Building a superpotential for a spiked oscillator in two dimensions, one function at a time

In the continuum in two dimensions, H = −∇² + V(r) (ħ = 1, mass ½), with V(r) = r² + 100/r⁶. Bound the lowest level E with m = 0 and with |m| = 2 by factorizing H. Errors are relative to the kinetic energy.

Bounds are rounded outwards (lower ones down, upper ones up). Errors come from the printed numbers, unless stated otherwise.

For m = 0 and any φ(r), let A = d/dr − 1/(2r) + φ. On reduced radial functions H = A†A + L, where L = V + φ′ + φ/r − φ², so E ≥ inf L (Barta), as A†A ≥ 0. If the solution of Au = 0 has a finite norm and energy, it gives the upper bound ⟨L⟩. Maximizing inf L is a convex problem. Of 35 candidate terms, each step adds the one that does best and can be rounded and proved in interval arithmetic, with near ties going to the shorter formula. A few of the others, picked by rank, are compared with it, using unrounded and uncertified optima. The tables give each step's bounds, L at a few radii, and the time to round and prove the lower bound. Errors are measured from the middle of the node count's interval.

1. Alone, r e^(−r²) leaves an error of 119%. Using e^(−2r) instead would make it 1.4 times as large, and using r e^(−2r) instead would make it 1.6 times as large. With φ = −18r e^(−r²), L = 100/r⁶ + r² − 36e^(−r²) + 36r²e^(−r²) − 324r²e^(−2r²) ≥ 6.69, tightest at r ≈ 2.3.
2. Adding r removes 28% of the error. That gain would be 97% as large with r/√(100 + r²), 60% with a constant and 14% with 1/r³. With φ = −20r e^(−r²) + 0.3r, L = 100/r⁶ + 0.6 + 0.91r² − 40e^(−r²) + 52r²e^(−r²) − 400r²e^(−2r²) ≥ 7.15, tightest at r ≈ 2.4.
3. Adding 1/r² removes 95% of the error. That gain would be 95% as large with r e^(−r), 51% with a constant and 25% with r e^(−0.04r²). With φ = −0.9r e^(−r²) + 0.88r − 8.565/r², L = 100/r⁶ − 73.359225/r⁴ + 8.565/r³ + 15.0744/r + 1.76 + 0.2256r² − 15.417e^(−r²)/r − 1.8e^(−r²) + 3.384r²e^(−r²) − 0.81r²e^(−2r²) ≥ 8.304, tightest at r ≈ 1.8 and 2.5.
4. Adding e^(−r) removes 92% of the error. That gain would be 65% as large with r e^(−2r). With φ = 1.7r e^(−r²) + 0.9757r − 16.32/r² + 11.982e^(−r), φ′ = 1.7(1 − 2r²)e^(−r²) + 0.9757 + 32.64/r³ − 11.982e^(−r) and L ≥ 8.3571, tightest at r ≈ 1.9 and 2.7.
5. Adding r e^(−2r) removes 39% of the error. That gain would be 65% as large with e^(−2r). With φ = 1.2r e^(−r²) + 0.9762r − 15.82/r² + 10.497e^(−r) + 2.564r e^(−2r), φ′ = 1.2(1 − 2r²)e^(−r²) + 0.9762 + 31.64/r³ − 10.497e^(−r) + 2.564(1 − 2r)e^(−2r) and L ≥ 8.3589, tightest at r ≈ 1.5, 1.9 and 2.6.

A validated node count gives 8.3617442 < E < 8.3617443, with a kinetic energy near 1.40.
step | lower | error | upper | error | L(1) | L(1.9) | L(2.3) | L(2.8) | L(4) | time
1 | 6.69 | 119% | u ∉ L² | – | 57.15 | 7.42 | 6.70 | 8.14 | 16.02 | 20 ms
2 | 7.15 | 87% | ∞ | – | 51.79 | 8.95 | 7.22 | 8.09 | 15.18 | 30 ms
3 | 8.304 | 4.1% | 8.3691 | 0.53% | 47.07 | 8.314 | 8.313 | 8.324 | 9.010 | 80 ms
4 | 8.3571 | 0.33% | 8.361764 | 0.0014% | 12.955 | 8.3573 | 8.3613 | 8.3581 | 8.4422 | 0.2 s
5 | 8.3589 | 0.20% | 8.361780 | 0.0026% | 14.861 | 8.3590 | 8.3597 | 8.3605 | 8.3917 | 0.2 s

Refitting without one term multiplies the final unrounded error by 3.3 (r e^(−r²)), 200 (r), 26 (1/r²), 8.0 (e^(−r)) and 1.6 (r e^(−2r)). At step 5 the dual optimum (uncertified), the lowest-energy distribution that these terms can't rule out, puts probabilities 0.042, 0.357, 0.594 and 0.007 at r ≈ 1.46, 1.90, 2.59 and 5.61. Its ⟨r⟩ ≈ 2.32 and ⟨V⟩ ≈ 6.97 compare with the true 2.32 and 6.96.

For |m| = 2, L = V + φ′ + 5φ/r − φ².

1. Alone, r leaves an error of 75%. Using r/√(100 + r²) instead would make it about the same, and using r/(100 + r²) instead would make it about the same. With φ = 0.6r, L = 100/r⁶ + 3.6 + 0.64r² ≥ 7.57, tightest at r ≈ 2.2.
2. Adding r e^(−2r) removes 91% of the error. That gain would be 98% as large with 1/r². With φ = 0.82r − 31.4r e^(−2r), L = 100/r⁶ + 4.92 + 0.3276r² − 188.4e^(−2r) + 62.8r e^(−2r) + 51.496r²e^(−2r) − 985.96r²e^(−4r) ≥ 9.03, tightest at r ≈ 1.8 and 2.7.
3. Adding 1/r³ removes 47% of the error. That gain would be 40% as large with 1/r². With φ = 0.84r − 11r e^(−2r) − 6.87/r³, L = 52.8031/r⁶ − 13.74/r⁴ + 11.5416/r² + 5.04 + 0.2944r² − 151.14e^(−2r)/r² − 66e^(−2r) + 22r e^(−2r) + 18.48r²e^(−2r) − 121r²e^(−4r) ≥ 9.097, tightest at r ≈ 1.6 and 2.5.

A validated node count gives 9.17119 < E < 9.17120, with a kinetic energy near 2.14.
step | lower | error | upper | error | L(1) | L(1.9) | L(2.3) | L(2.8) | L(4) | time
1 | 7.57 | 75% | ∞ | – | 104.24 | 8.04 | 7.66 | 8.83 | 13.86 | 8 ms
2 | 9.03 | 6.6% | ∞ | – | 77.16 | 9.06 | 9.10 | 9.04 | 10.48 | 40 ms
3 | 9.097 | 3.5% | 9.1743 | 0.15% | 29.81 | 9.164 | 9.121 | 9.142 | 10.534 | 70 ms

At step 3 the dual optimum (uncertified), the lowest-energy distribution that these terms can't rule out, puts probabilities 0.1523 and 0.8477 at r ≈ 1.613 and 2.526. Its ⟨r⟩ ≈ 2.39 and ⟨V⟩ ≈ 7.00 compare with the true 2.37 and 7.03.

These factorizations alone put the excitation energy between 0.735 and 0.816.